When do the charges 1 and −2 bind the state (1,1,1)?

An electron in ℝ³ has H = −½Δ − 1/r_A + 2/r_B in atomic units, with A and B fixed R apart. In ξ = (r_A+r_B)/R and η = (r_B−r_A)/R, that state has axial angular momentum m = 1, one node in ξ and one node in η. We enclose the critical distance R* beyond which its energy E is negative.

Bounds are rounded outwards (lower ones down, upper ones up). Gaps and percentages come from the printed bounds, and the last table's shares are rounded down.

Far apart it is A's n = 4 parabolic state with n₁ = 1 and n₂ = 1, and E ≈ −1/32 + 2/R, whose first two terms cancel at R = 64. By scaling, a level once bound stays so as R grows. At zero energy, 2r_Ar_B·H splits into X = −∂(ξ²−1)∂ + 1/(ξ²−1) + Rξ and Y = −∂(1−η²)∂ + 1/(1−η²) − 3Rη. The state is bound exactly when X's second eigenvalue α and Y's second β have α + β < 0.
Put κ² = 2R and x = κ(ξ−1). Expand in Laguerre functions, f = √x e^(−x/2) Σ cₖLₖ⁽¹⁾(x), whose squared norms go as the binomials C(k+1,1). X is the diagonal κ(2k+2) + κ²/2 + ¼, plus D†D with D = x d/dx + ½, minus 0.5κ/(x+2κ). D†D is a sum of squares, Σ ¼C(k+1,1)[k·cₖ₋₁ − (k+2)cₖ₊₁]². The last term is −1/4 plus more squares, since f²x/(x+2κ) is the minimum of (f−d)² + xd²/(2κ) over a second series d with coefficients dₖ. On series Σ (2l+1)uₗPₗ⁽¹⁾(η) of associated Legendre functions, Y has the form Σ C(l+1,2)[(2l+1)(l²+l−3R)uₗ² + 3R(l+2)(uₗ−uₗ₊₁)²]. Dropping squares lowers every eigenvalue, setting coefficients to zero raises it, and the negative pivots of Gaussian elimination count a form's negative eigenvalues. Forms are shown rounded, but their pivots come from the exact ones.

Take κ = 10.7, so R = 57.245, and drop the squares that reach k ≥ 4 or l ≥ 12. X − 101 leaves a tail ≥ 63.2 and
−22.36c₀² − 1.91c₁² + 61.34c₂² + 167.4c₃² + 0.25(2c₁)² + 0.5(c₀ − 3c₂)² + 0.75(2c₁ − 4c₃)² + 0.25(c₀ − d₀)² + 0.5(c₁ − d₁)² + 0.75(c₂ − d₂)² + (c₃ − d₃)² + 0.02336(d₀ − d₁)² + 0.07009(d₁ − d₂)² + 0.1402(d₂ − d₃)²,
with the pivots 0.273 (d₀), −21.8 (c₀), 0.591 (d₁), 2.17 (c₁), 0.950 (d₂), 66.1 (c₂), 1.12 (d₃), 163 (c₃), so α ≥ 101. Y + 101 leaves a tail ≥ 85.2 and this matrix:
l | diagonal | to l+1 | pivot
1 | 309 | −515.2 | 309
2 | 1605 | −2061 | 746
3 | 4746 | −5152 | −947
4 | 10890 | −10304 | 38915
5 | 21615 | −18032 | 18887
6 | 39039 | −28851 | 21823
7 | 65940 | −43277 | 27796
8 | 105876 | −61825 | 38495
9 | 163305 | −85009 | 64011
10 | 243705 | −113345 | 130810
11 | 206345 | – | 108134
With one negative pivot, β ≥ −101, so R* ≥ 57.245.

Take κ = 11, so R = 60.5, and zero the coefficients with k ≥ 4 or l ≥ 12. X − 107 leaves the form
−24.5c₀² − 5c₁² + 58.5c₂² + 166c₃² + 0.25(2c₁)² + 0.5(c₀ − 3c₂)² + 0.75(2c₁ − 4c₃)² + (3c₂)² + 1.25(4c₃)² + 0.25(c₀ − d₀)² + 0.5(c₁ − d₁)² + 0.75(c₂ − d₂)² + (c₃ − d₃)² + 0.02273(d₀ − d₁)² + 0.06818(d₁ − d₂)² + 0.1364(d₂ − d₃)² + 0.2273d₃²,
with the pivots 0.273 (d₀), −24.0 (c₀), 0.589 (d₁), −0.924 (c₁), 0.950 (d₂), 72.3 (c₂), 1.34 (d₃), 237 (c₃), so α < 107. Y + 107 leaves this matrix:
l | diagonal | to l+1 | pivot
1 | 327 | −544.5 | 327
2 | 1695 | −2178 | 788
3 | 4998 | −5445 | −1019
4 | 11430 | −10890 | 40515
5 | 22605 | −19058 | 19678
6 | 40677 | −30492 | 22220
7 | 68460 | −45738 | 26617
8 | 109548 | −65340 | 30953
9 | 168435 | −89843 | 30507
10 | 250635 | −119790 | −13947
11 | 362802 | – | 1.39×10⁶
With 2 negative pivots, β < −107, so R* < 60.5.

With R tuned, longer cuts close in on R*:
Laguerre terms | Legendre terms | R* ≥ | R* < | gap/R* | time
3 | 3 | 24.1 | none | – | 20 ms
3 | 5 | 38 | 267 | 384% | 30 ms
3 | 7 | 47.5 | 72.1 | 41% | 20 ms
3 | 9 | 55.1 | 60.9 | 9.7% | 20 ms
4 | 11 | 59.43 | 59.68 | 0.42% | 20 ms
4 | 13 | 59.611 | 59.626 | 0.025% | 30 ms
6 | 15 | 59.62433 | 59.62444 | 0.00018% | 40 ms
9 | 17 | 59.6244213 | 59.6244223 | 1.7×10⁻⁶% | 60 ms
The estimate 64 was 7.3% too large.

Past 59.6, separation at E < 0 encloses the energy:
R | E | share of −1/32, at least | large-R series
66 | [−0.00258, −0.00257] | 8.2% | −0.000947
78 | [−0.00654, −0.00653] | 20% | −0.00561
95 | [−0.0107, −0.0106] | 33% | −0.0102
120 | [−0.0149, −0.0148] | 47% | −0.0146
180 | [−0.0202, −0.0201] | 64% | −0.0201
300 | [−0.0246, −0.0245] | 78% | −0.0246